Driven two-photon Jaynes–Cummings model with a Stark term and a Kerr term: second level of a sector

A doublet (σz = ±1, σ₊ = σ₋† = |↑⟩⟨↓|) couples to an untruncated oscillator a. In units of a's quantum,
H = a†a + 0.1σz + 0.25σz a†a + 0.2a†²a² + 0.2(a²σ₊ + a†²σ₋) + 0.25(σ₊ + σ₋).
Enclose the second-lowest eigenvalue E among the states that H connects to |1,↓⟩ (one quantum).

Bounds are rounded outwards (lower ones down, upper ones up). Gaps and percentage errors come from the printed numbers.

a²σ₊ annihilates |1,↓⟩, and σ₊ and a†²σ₋ alternately generate |1,↓⟩, |1,↑⟩, |3,↓⟩, |3,↑⟩, |5,↓⟩, …. In this chain d(n) = ⟨n|H|n⟩ and β(n) = ⟨n−1|H|n⟩², counting sites from 0.
|2j+1,↓⟩: d(2j) = (2j+1) − 0.1 − 0.25(2j+1) + 0.2(2j+1)(2j) = 0.8j² + 1.9j + 0.65, β(2j) = 0.04(2j+1)(2j).
|2j+1,↑⟩: d(2j+1) = (2j+1) + 0.1 + 0.25(2j+1) + 0.2(2j+1)(2j) = 0.8j² + 2.9j + 1.35, β(2j+1) = 0.0625.
Thus d = 0.65, 1.35, 3.35, 5.05, 7.65, 10.35, 13.55, 17.25, … and β = 0, 0.0625, 0.24, 0.0625, 0.8, 0.0625, 1.68, 0.0625, ….

For any weight q > 0, a link can lower the energy by at most qψ(n)² + (β/q)ψ(n−1)², by a completed square. So H ≥ diag R, with R(n) = d(n) − q(n) − β(n+1)/q(n+1) and q(0) = 0. For the tail, q(2j) = 0.625(2j+1) and q(2j+1) = 0.625 give, for n ≥ 1,
R(2j) = 0.8j² + 1.9j + 0.65 − 0.625(2j+1) − 0.1 = 0.8j² + 0.65j − 0.075,
R(2j+1) = 0.8j² + 2.9j + 1.35 − 0.625 − 0.064(2j+2) = 0.8j² + 2.772j + 0.597.
Beyond site 4, R(n) ≥ R(6) = 9.075 ≥ x = 1.322, so there the pivots of H − x, eliminated inwards by p(n) = d(n) − x − β(n+1)/p(n+1), are at least q(n). From q(5) = 0.625, rounding down:
p(4): 6.328 − 0.0625/0.625 → 6.228
p(3): 3.728 − 0.8/6.228 → 3.599
p(2): 2.028 − 0.0625/3.599 → 2.01
p(1): 0.028 − 0.24/2.01 → −0.092
p(0): −0.672 + 0.0625/0.092 → 0.007
With one negative pivot, Sylvester's law of inertia allows at most one level below x, so E ≥ 1.322.

Cutting the chain after site 4 can only raise each level (Ritz). At x = 1.324, rounding up:
p(4): 6.326 → 6.326
p(3): 3.726 − 0.8/6.326 → 3.6
p(2): 2.026 − 0.0625/3.6 → 2.009
p(1): 0.026 − 0.24/2.009 → −0.093
p(0): −0.674 + 0.0625/0.093 → −0.001
Two are negative, so E < 1.324.

Likewise, with more digits and enough sites to converge, for levels 1 to 3:
level | uncoupled | lower | upper
1 | 0.65 | 0.5610 | 0.5611
2 | 1.35 | 1.3233 | 1.3234
3 | 3.35 | 3.4235 | 3.4236
Levels 1 and 2 stay at least 0.762 apart.

Levels 1 to 3 have the mean spacing D ≈ 1.43. Each row is a separate certificate, whose pivots keep more digits than the worked ones.
last site kept | lower (pivots) | upper (chain cut there) | gap/D | time
1 | 1.31 | 1.44 | 0.091 | 2 ms
2 | 1.3191 | 1.3243 | 0.0036 | 3 ms
3 | 1.323338 | 1.323400 | 4.3e-5 | 3 ms
4 | 1.32336980 | 1.32337030 | 3.5e-7 | 3 ms
5 | 1.3233702554 | 1.3233702569 | 1.0e-9 | 3 ms

The uncertified eigenvector's largest weights are 83.5% on |1,↑⟩, 11.5% on |1,↓⟩ and 5.0% on |3,↓⟩, with ⟨a†a⟩ ≈ 1.10 and ⟨σz⟩ ≈ 0.671. Second-order perturbation theory about site 1 gives 1.35 + 0.0625/0.7 − 0.24/2 ≈ 1.31929, which is too low by 0.29% of D.